Three lower bounds compared for a quadratic-plus-quartic potential in four dimensions

(a) A particle in four dimensions has H = −∇² + V with V = 4r⁴ − r² (ħ²/2m = 1). E₀ is its lowest energy with angular momentum ℓ = 1. Bound E₀ by a solvable potential, by a factorization and by Temple's inequality.
(b) As in (a), with ℓ = 2.

Bounds are rounded outwards (lower ones down, upper ones up), and energy variances are rounded up. Gaps, percentages and ratios of misses come from the rounded numbers as printed.

(a) Writing ψ = rYf(r), with Y a spherical harmonic, makes f a radial function in 6 dimensions, with ∇²f = f″ + 5f′/r and weight r⁵.

The harmonic potential V₀ = 9r² has levels eₙ = 3(4n + 6). Since
  V − V₀ + 25/4 = 4r⁴ − 10r² + 25/4 = 4(r² − 5/4)² ≥ 0
min–max gives E₀ ≥ 18 − 25/4 = 47/4.

For real W(r), integrating ‖f′ + Wf‖² by parts gives H = A†A + U, with A = d/dr + W and U = V + div W − W², where div W = W′ + 5W/r (it is enough to treat f that vanish near r = 0). As A†A ≥ 0, E₀ ≥ inf U, and a number lies under U if the difference can be written with no negative term. With W = br² + a, U = (4 − b²)r⁴ − (2ab + 1)r² + 7br − a² + 5a/r, and inf U is largest near a = 0.941 and b = 1.95. For W = 29r²/15 + 29/30,
  div W = 203r/15 + 29/(6r) and W² = 841r⁴/225 + 841r²/225 + 841/900
  U = 59r⁴/225 − 1066r²/225 + 203r/15 − 841/900 + 29/(6r)
  r(U − 323/25) = 59r⁵/225 − 1066r³/225 + 203r²/15 − 12469r/900 + 29/6 = (r − 1)²[(r − 2)²(59r/225 + 43/75) + (r − 7/5)² + 7r/75 + 523/2640] + (2883/4400)(r − 71/93)² ≥ 0
so E₀ ≥ 323/25 = 12.92.

Let E₁ be the next level in this sector. With the same comparison to V₀ = 9r², min–max gives E₁ ≥ 30 − 25/4 = 95/4. If E₁ ≥ ρ, then (H − E₀)(H − ρ) ≥ 0, so a state of mean energy η < ρ and variance σ² gives Temple's bounds η − σ²/(ρ − η) ≤ E₀ ≤ η.

For f = (1 + r²)φ with φ = e^(−2r²), (H − 13)f = (4r⁶ − 13r⁴ + 10r² − 1)φ. Averaging over the normalized φ², ⟨rⁿ⁺²⟩/⟨rⁿ⟩ = (n + 6)/8, so ⟨r²⟩ = 3/4, ⟨r⁴⟩ = 3/4, ⟨r⁶⟩ = 15/16, ⟨r⁸⟩ = 45/32, ⟨r¹⁰⟩ = 315/128 and ⟨r¹²⟩ = 315/64. Then
  ‖f‖² = ⟨r⁴ + 2r² + 1⟩ = 3/4 + 3/2 + 1 = 13/4
  (f, (H − 13)f) = ⟨4r⁸ − 9r⁶ − 3r⁴ + 9r² − 1⟩ = 45/8 − 135/16 − 9/4 + 27/4 − 1 = 11/16
  ‖(H − 13)f‖² = ⟨16r¹² − 104r¹⁰ + 249r⁸ − 268r⁶ + 126r⁴ − 20r² + 1⟩ = 315/4 − 4095/16 + 11205/32 − 1005/4 + 189/2 − 15 + 1 = 71/32
so η = 13 + (11/16)/(13/4) = 687/52 and σ² = (71/32)/(13/4) − (11/52)² = 1725/2704. Thus E₀ ≥ 687/52 − (1725/2704)/(95/4 − 687/52) = 28827/2192 > 13.151.

So 13.151 ≤ E₀ ≤ 13.212, a gap of 0.46% of the height above the bottom of the well (13.3). Numerically (uncertified) E₀ ≈ 13.1931. On the same scale the lower bounds 11.750, 12.920 and 13.151 miss it by 11%, 2.1% and 0.32%, and the upper by 0.14%. Here Temple's inequality comes 0.2731/0.0421 ≈ 6.5 times closer than the factorization.

(b) Writing ψ = r²Yf(r), with Y a spherical harmonic, makes f a radial function in 8 dimensions, with ∇²f = f″ + 7f′/r and weight r⁷.

The harmonic potential V₀ = 9r² has levels eₙ = 3(4n + 8). Since
  V − V₀ + 25/4 = 4r⁴ − 10r² + 25/4 = 4(r² − 5/4)² ≥ 0
min–max gives E₀ ≥ 24 − 25/4 = 71/4.

For real W(r), integrating ‖f′ + Wf‖² by parts gives H = A†A + U, with A = d/dr + W and U = V + div W − W², where div W = W′ + 7W/r (it is enough to treat f that vanish near r = 0). With W = br² + a, U = (4 − b²)r⁴ − (2ab + 1)r² + 9br − a² + 7a/r, and inf U is largest near a = 1.11 and b = 1.96. For W = 39r²/20 + 11/10,
  div W = 351r/20 + 77/(10r) and W² = 1521r⁴/400 + 429r²/100 + 121/100
  U = 79r⁴/400 − 529r²/100 + 351r/20 − 121/100 + 77/(10r)
  r(U − 303/16) = 79r⁵/400 − 529r³/100 + 351r²/20 − 8059r/400 + 77/10 = (r − 1)²[(79/400)r(r − 2)² + (237/200)(r − 5/2)² + 7r/16 + 37/160] + (49/400)(r − 5/7)² ≥ 0
so E₀ ≥ 303/16 > 18.93.

The harmonic potential V₀ = 49r²/4 has levels eₙ = (7/2)(4n + 8). Since
  V − V₀ + 11 = 4r⁴ − 53r²/4 + 11 = 4(r² − 53/32)² + 7/256 ≥ 0
min–max gives E₁ ≥ 42 − 11 = 31.

For f = φ = e^(−7r²/4), (H − 28)f = (4r⁴ − 53r²/4)φ. Averaging over the normalized φ², ⟨rⁿ⁺²⟩/⟨rⁿ⟩ = (n + 8)/7, so ⟨r²⟩ = 8/7, ⟨r⁴⟩ = 80/49, ⟨r⁶⟩ = 960/343 and ⟨r⁸⟩ = 1920/343. Then
  (f, (H − 28)f) = ⟨4r⁴ − 53r²/4⟩ = 320/49 − 106/7 = −422/49
  ‖(H − 28)f‖² = ⟨16r⁸ − 106r⁶ + 2809r⁴/16⟩ = 30720/343 − 101760/343 + 14045/49 = 27275/343
so η = 28 − 422/49 = 950/49 and σ² = 27275/343 − (422/49)² < 5.35. Thus E₀ ≥ 950/49 − 5.35/(31 − 950/49) > 18.92.

So 18.93 ≤ E₀ ≤ 19.39, a gap of 2.4% of the height above the bottom of the well (19.2). Numerically (uncertified) E₀ ≈ 19.182. On the same scale the lower bounds 17.75, 18.93 and 18.92 miss it by 7.5%, 1.3% and 1.4%, and the upper by 1.1%.